Energy bounds for the spin-1 Heisenberg chain with bonds from the substitution A → AB, B → ABBB

An infinite chain has spins Sₙ of length 1 (ħ = 1). A bond of type A adds −2 Sₙ·Sₙ₊₁ to H, and one of type B adds Sₙ·Sₙ₊₁. The letters are those of the infinite word that A → AB, B → ABBB generates. Bound the ground-state energy per site, e.

Bounds are rounded outwards (lower ones down, upper ones up). Gaps come from the printed bounds.

The word begins ABABBBABABBBABBBABBBABAB. The letter counts transform by [[1, 1], [1, 3]], with leading eigenvalue 2 + √2, so A and B have frequencies (2 − √2)/2 and √2/2. Counting longer words in the substituted ones gives theirs likewise. Share each term equally among the windows of three spins that hold it. H is the sum of the windows' operators, so e is at least the mean of their lowest levels.

bonds | frequency | operator | lowest level
AB | (2 − √2)/2 | −S₁·S₂ + 0.5 S₂·S₃ | −1.79244
BA | (2 − √2)/2 | 0.5 S₁·S₂ − S₂·S₃ | −1.79244
BB | −1 + √2 | 0.5 S₁·S₂ + 0.5 S₂·S₃ | −1.5

So e ≥ −1.6714.

On four spins equal shares give −1.6625. Shares may depend on the word, if they still add up along the chain. These optimized and rounded ones do better:

bonds | frequency | operator | lowest level
ABA | (3 − 2√2)/2 | −S₁·S₂ + S₂·S₃ − S₃·S₄ | −3.5849
ABB | (−1 + √2)/2 | −S₁·S₂ + 0.75 S₂·S₃ + 0.25 S₃·S₄ | −2.4285
BAB | (2 − √2)/2 | 0 | 0
BBA | (−1 + √2)/2 | 0.25 S₁·S₂ + 0.75 S₂·S₃ − S₃·S₄ | −2.4285
BBB | (−1 + √2)/2 | 0.25 S₁·S₂ + 0.5 S₂·S₃ + 0.25 S₃·S₄ | −1.5

So e ≥ −1.6242.

On five spins equal shares give −1.6190. These optimized and rounded ones do better:

bonds | frequency | operator | lowest level
ABAB | (3 − 2√2)/2 | −0.4 S₁·S₂ + 0.4 S₂·S₃ − 0.6 S₃·S₄ + 0.1 S₄·S₅ | −1.7331
ABBB | (−1 + √2)/2 | −0.5 S₁·S₂ + 0.5 S₂·S₃ + 0.3 S₃·S₄ + 0.1 S₄·S₅ | −1.7788
BABA | (3 − 2√2)/2 | 0.1 S₁·S₂ − 0.6 S₂·S₃ + 0.4 S₃·S₄ − 0.4 S₄·S₅ | −1.7331
BABB | (−1 + √2)/2 | 0.1 S₁·S₂ − 0.5 S₂·S₃ + 0.3 S₃·S₄ + 0.2 S₄·S₅ | −1.3519
BBAB | (−1 + √2)/2 | 0.2 S₁·S₂ + 0.3 S₂·S₃ − 0.5 S₃·S₄ + 0.1 S₄·S₅ | −1.3519
BBBA | (−1 + √2)/2 | 0.1 S₁·S₂ + 0.3 S₂·S₃ + 0.5 S₃·S₄ − 0.5 S₄·S₅ | −1.7788

So e ≥ −1.5942.

From above, cut the chain into blocks in symmetrized ground states, so that cut bonds average to zero. For example, open blocks have ground energies −2.000 for A, −2.000 for B, −5.547 for ABA, −4.827 for ABB, −5.292 for BAB and −4.646 for BBB. Optimized cuts give e ≤ −0.99999 for blocks of up to 2 spins, −1.283 for 4, −1.383 for 6, −1.430 for 8 and −1.464 for 10. With up to six, the main blocks are BABAB (51% of the spins) and BAB (48%). After 5 substitutions A and B become blocks of 232 and 560 spins that tile the chain with the frequencies of A and B. On them, matrix-product states of bond dimension 16 have energies of at most −358.13 and −866.10, so the mean energy over the mean length gives e ≤ −1.546.

In the optimized lower bounds below, each window may pass to the next any operator on their common spins, which can beat the shares printed above. A gap is the distance to −1.546, as a fraction of |e| ≈ 1.546.

spins | words | equal shares | gap | optimized | gap | time
3 | 3 | −1.6714 | 8.1% | −1.6714 | 8.1% | 0.1 s
4 | 5 | −1.6625 | 7.5% | −1.619 | 4.7% | 0.4 s
5 | 6 | −1.6190 | 4.7% | −1.589 | 2.8% | 0.9 s
6 | 7 | −1.621 | 4.9% | −1.582 | 2.3% | 4 s

Hence −1.582 ≤ e ≤ −1.546. The lower bound comes from the optimized windows of six spins in this table, by a separate certificate that is not printed.